30 strictly correlated electrons in a three-dimensional harmonic dot

In continuous three-dimensional space, 30 electrons have the angle-averaged density ρ of oscillator orbitals of unit length. By radial nodes and angular momentum, the occupations are 1 in (0, 0), 3 in (0, 1), 5 in (0, 2), 1 in (1, 0), 7 in (0, 3), 3 in (1, 1), 9 in (0, 4) and 1 in (1, 2). Pairs at distance d repel with w = 1/d. V is the least mean repulsion of any plan, a joint distribution of the 30 positions with density ρ.

Bounds on V are rounded outwards (lower ones down, upper ones up), and percentages come from the printed numbers unless stated otherwise. Each ⟨1/r⟩_k is rounded up.

A simple plan puts electron k in the k-th concentric shell of unit charge, in a random direction. By Newton's theorem it sees the inner ones as central charges, so V ≤ Σ(k − 1)⟨1/r⟩_k ≤ 1·1.15 + 2·0.952 + 3·0.844 + 4·0.770 + 5·0.716 + 6·0.675 + 7·0.641 + 8·0.613 + 9·0.589 + 10·0.568 + 11·0.550 + 12·0.534 + 13·0.518 + 14·0.505 + 15·0.492 + 16·0.479 + 17·0.468 + 18·0.456 + 19·0.446 + 20·0.435 + 21·0.424 + 22·0.414 + 23·0.403 + 24·0.392 + 25·0.380 + 26·0.368 + 27·0.353 + 28·0.335 + 29·0.302 ≤ 195.

Upper bounds. The mean number N(r) within r is 1, 2, … at r = 0.772, 0.975, 1.12, 1.25, 1.35, 1.44, 1.52, 1.60, 1.67, 1.73, 1.79, 1.85, 1.90, 1.96, 2.01, 2.06, 2.11, 2.17, 2.22, 2.27, 2.33, 2.39, 2.45, 2.52, 2.59, 2.68, 2.78, 2.91, 3.10. Cut ρ into 3000 thin shells of equal weight, deal them into 100 equally likely configurations, optimize each one's angles and rotate it at random. Placing electrons at N(r) = t, 1 + t, 2 + t, … for 0 < t < 1 gives V ≤ 175.390, the zigzag t, 2 − t, 2 + t, 4 − t, 4 + t, … gives 175.316, and annealing the deal gives 175.267 (31 s).

Lower bounds. Suppose w ≥ g = u(r) + u(r′) + Σ_{l≤L} K_l(r, r′) P_l(cos θ) at all radii and mutual angles θ, where each kernel K_l is positive semidefinite. Summed over all pairs and self-pairs, its term is a sum of squared multipole moments, which average at least those of ρ (zero for l > 0). So V ≥ 29∫ρu + ½∬ρρK₀ − ½Σ∫ρK_l(r, r). A semidefinite program finds g in 22 radial splines, and interval arithmetic checks it everywhere, lowering it slightly where needed. Gaps to the best plan are relative to its repulsion:
L | unknowns | V ≥ | gap | time | g at r = r′ = 2
0 | 253 | 116.126 | 34% | 6 s | 0.250
1 | 506 | 156.254 | 11% | 10 s | 0.354 + 0.169 cos θ
2 | 759 | 166.359 | 5.1% | 9 s | 0.387 + 0.218 cos θ + 0.081 P₂
3 | 1012 | 171.921 | 1.9% | 12 s | 0.411 + 0.263 cos θ + 0.136 P₂ + 0.059 P₃
4 | 1265 | 173.883 | 0.79% | 13 s | 0.424 + 0.293 cos θ + 0.178 P₂ + 0.094 P₃ + 0.035 P₄
6 | 1771 | 175.088 | 0.10% | 25 s | 0.438 + 0.322 cos θ + 0.220 P₂ + 0.137 P₃ + 0.074 P₄ + 0.034 P₅ + 0.010 P₆
8 | 2277 | 175.129 | 0.079% | 43 s | 0.441 + 0.328 cos θ + 0.227 P₂ + 0.145 P₃ + 0.083 P₄ + 0.040 P₅ + 0.015 P₆ + 0.003 P₇
Terms of g under 0.0005 in size are left out.

So 175.129 ≤ V ≤ 175.267. What follows is uncertified. In the best plan, multipole fluctuations account for 5% of the unrounded gap (l = 2), 3% (l = 3), 3% (l = 4), 6% (l = 5), 3% (l = 6) and 5% (l = 7). The rest is any other l, w − g on the plan's pairs, and discretization.

The bound's derivative approximates the Kantorovich potential v = δV/δρ; a trap −v would balance the repulsion. The last three columns are averages over the best plan, for an electron at r and for the count within r:
r | N(r) | ρ | v − v(3.5) | r² × outward force | distance to nearest neighbour | count's variance
0.46 | 0.20 | 0.51 | 7.80 | 0.21 | 1.3 | 0.2
0.65 | 0.59 | 0.53 | 7.58 | 0.57 | 1.3 | 0.2
1.2 | 3.60 | 0.46 | 6.53 | 3.48 | 1.4 | 0.4
1.5 | 6.70 | 0.44 | 5.74 | 6.51 | 1.4 | 1.3
1.7 | 9.51 | 0.43 | 5.14 | 8.99 | 1.4 | 1.9
1.9 | 12.93 | 0.40 | 4.50 | 11.77 | 1.4 | 1.9
2.1 | 16.72 | 0.35 | 3.85 | 14.48 | 1.4 | 1.4
2.3 | 20.47 | 0.27 | 3.19 | 16.98 | 1.5 | 4.8
2.5 | 23.74 | 0.19 | 2.57 | 19.17 | 1.6 | 0.7
2.7 | 26.25 | 0.11 | 1.97 | 20.96 | 1.6 | 0.9
3.2 | 29.32 | 0.021 | 0.661 | 24.15 | 1.9 | 0.2
3.5 | 29.82 | 0.0056 | 0 | 25.26 | 2.1 | 0.1

How closely the rounded series for g follow w at r = r′ = 2:
θ | w | L = 1 | L = 2 | L = 4 | L = 8
15° | 1.915 | 0.517 | 0.670 | 0.967 | 1.164
30° | 0.966 | 0.500 | 0.626 | 0.820 | 0.900
45° | 0.653 | 0.474 | 0.561 | 0.645 | 0.653
60° | 0.500 | 0.439 | 0.486 | 0.497 | 0.498
75° | 0.411 | 0.398 | 0.411 | 0.401 | 0.411
90° | 0.354 | 0.354 | 0.347 | 0.348 | 0.354
105° | 0.315 | 0.310 | 0.298 | 0.314 | 0.315
120° | 0.289 | 0.270 | 0.268 | 0.286 | 0.289
150° | 0.259 | 0.208 | 0.249 | 0.252 | 0.258
180° | 0.250 | 0.185 | 0.250 | 0.250 | 0.250

Each program's dual is a relaxed pair distribution. In any plan 30 + 2⟨Σ_{i<j} P_l(cos θ)⟩ is a mean square, but these distributions need to keep it nonnegative only for l ≤ L:
l | L = 1 | L = 2 | L = 4 | L = 8 | plan
1 | 0.1 | 0.03 | 0.2 | 0.1 | 0.2
2 | −400 | 1.2 | 0.2 | 0.5 | 0.3
3 | 73 | −420 | 1.3 | 0.4 | 0.9
4 | 347 | 306 | 8 | 6 | 7
5 | −23 | 27 | −231 | 11 | 8
6 | −225 | 305 | 225 | 5 | 6